Classical spins with compass terms on the sodalite net, with J₁ and K₂

The infinite sodalite net has sites (2,1,0), (1,2,0), (2,0,1), (0,2,1), (1,0,2), (0,1,2), repeated with periods (2,2,2), (2,−2,2) and (−2,2,2), with metric R² = x² + y² + z². Each site has a classical unit vector S in three dimensions, and each pair of class 1 has the energy J₁ S·S′ and each pair of class 2 has the energy K₂(n·S)(n·S′). For the separation (x, y, z) from S to S′, n is the shortest integer vector along it.

class | R² | example | pairs per site
1 | 2 | (2,1,0) to (1,2,0) | 2
2 | 4 | (2,−1,0) to (2,1,0) | 1

Bound the ground-state energy per site, E₀, for (J₁, K₂) = (−5, −2), (6, 1), (−2, 1) and (3, 1).

Decimal bounds are rounded outwards (lower ones down, upper ones up). Gaps come from the printed bounds.

The Luttinger–Tisza method relaxes |S| = 1 on every site to ⟨|S|²⟩ = 1 on average. The energy is then a quadratic form in Fourier modes, so E₀ ≥ min λ(k), where λ is the lowest eigenvalue of Λ = ½ Σ M e^(ik·r), summed over the separations r from one sublattice to another, with M the matrix of a bond S·MS′. Here k·r = ux + vy + wz, and the sublattices are those of (0,1,2), (0,2,1), (1,0,2), (1,2,0), (2,0,1) and (2,1,0). The nonzero upper entries are
Λ(1x,2x) = Λ(1y,2y) = Λ(1z,2z) = Λ(5x,6x) = Λ(5y,6y) = Λ(5z,6z) = (1/2)J₁ e^(i(v−w))
Λ(1x,3x) = Λ(1y,3y) = Λ(1z,3z) = Λ(4x,6x) = Λ(4y,6y) = Λ(4z,6z) = (1/2)J₁ e^(i(u−v))
Λ(1x,4x) = Λ(1y,4y) = Λ(1z,4z) = Λ(3x,6x) = Λ(3y,6y) = Λ(3z,6z) = (1/2)J₁ e^(i(−u−v))
Λ(1x,5x) = Λ(1y,5y) = Λ(1z,5z) = Λ(2x,6x) = Λ(2y,6y) = Λ(2z,6z) = (1/2)J₁ e^(i(v+w))
Λ(1y,6y) = K₂ cos 2v
Λ(2x,3x) = Λ(2y,3y) = Λ(2z,3z) = Λ(4x,5x) = Λ(4y,5y) = Λ(4z,5z) = (1/2)J₁ e^(i(−u−w))
Λ(2x,4x) = Λ(2y,4y) = Λ(2z,4z) = Λ(3x,5x) = Λ(3y,5y) = Λ(3z,5z) = (1/2)J₁ e^(i(u−w))
Λ(2z,5z) = K₂ cos 2w
Λ(3x,4x) = K₂ cos 2u

Symmetric points of the zone, with some exact eigenvalues, are:
k₁ = (0°, 0°, 0°): −K₂ (×3), −J₁ (×3), 0 (×6), and six more
k₂ = (90°, 0°, 0°): −K₂ (×3), 0 (×6), J₁ (×3), and six more
k₃ = (45°, 45°, 0°): −K₂, −J₁ (×3), 0 (×5), J₁ (×3), and six more
k₄ = (45°, 45°, 45°): −J₁ (×9), J₁ (×9)

For (−5, −2), the largest singular value of M is 5 in class 1 and 2 in class 2, so term by term E₀ ≥ −2·5 − 2 = −12.
In floating point, λ = −10.7284, −6.3899, −8.1414, −5 at the symmetric points. The least found is −10.7284, at k₁. A grid of N steps along each reciprocal period misses at most B(2π/N)²/8, where B sums bounds on Λ's second derivatives in those phases. With B = 69/16, the grids N = 8, 64, 8192 (refined only where needed, in interval arithmetic) each have the least λ = −10.72842, and so prove E₀ ≥ −11.07, −10.7337, −10.7285, in 3 s.
Noncoplanar spins, optimized in the 6-site cell with periods (2,2,2), (2,−2,2), (−2,2,2) (directions not listed), have energies per site, coupling by coupling, of (−9.9360, −0.7924) and E ≤ −10.7284. So −10.7285 ≤ E₀ ≤ −10.7284. Relative to the size of the upper bound, the gaps were 12% (terms) and 0.00093% (Luttinger–Tisza, all from the grid and rounding).

For (6, 1), the largest singular value of M is 6 in class 1 and 1 in class 2, so term by term E₀ ≥ −2·6 − 1 = −13.
Here λ = −6, −11.6788, −8.4853, −6 at the symmetric points. The least found is −11.6788, at k₂. With B = 33/8, the grids N = 8, 64, 8192 each have the least λ = −11.67878, and so prove E₀ ≥ −12.00, −11.6838, −11.6788, in 2 s.
Noncoplanar spins, optimized in the 12-site cell with periods (4,0,0), (0,4,0), (0,0,4) (directions not listed), have energies (−11.98809, 0.30931) and E ≤ −11.6787. So −11.6788 ≤ E₀ ≤ −11.6787. The gaps were 11% (terms) and 0.00086% (Luttinger–Tisza, all from the grid and rounding).

For (−2, 1), the largest singular value of M is 2 in class 1 and 1 in class 2, so term by term E₀ ≥ −2·2 − 1 = −5.
Here λ = −3.7016, −2, −2.8284, −2 at the symmetric points. The least found is −3.7016, at k₁. With B = 15/8, the grids N = 8, 64, 8192 each have the least λ = −3.70156, and so prove E₀ ≥ −3.85, −3.7039, −3.7016, in 3 s.
Noncoplanar spins, optimized in the 6-site cell with periods (2,2,2), (2,−2,2), (−2,2,2) (directions not listed), have energies (−3.9672, 0.2657) and E ≤ −3.7015. So −3.7016 ≤ E₀ ≤ −3.7015. The gaps were 35% (terms) and 0.0027% (Luttinger–Tisza, all from the grid and rounding).

For (3, 1), the largest singular value of M is 3 in class 1 and 1 in class 2, so term by term E₀ ≥ −2·3 − 1 = −7.
Here λ = −3, −5.6904, −4.2426, −3 at the symmetric points. The least found is −5.6904, at k₂. With B = 39/16, the grids N = 8, 64, 8192 each have the least λ = −5.6904, and so prove E₀ ≥ −5.88, −5.6934, −5.6905, in 2 s.
Noncoplanar spins, optimized in the 12-site cell with periods (4,0,0), (0,4,0), (0,0,4) (directions not listed), have energies (−5.9773, 0.2869) and E ≤ −5.6904. So −5.6905 ≤ E₀ ≤ −5.6904. The gaps were 23% (terms) and 0.0018% (Luttinger–Tisza, all from the grid and rounding).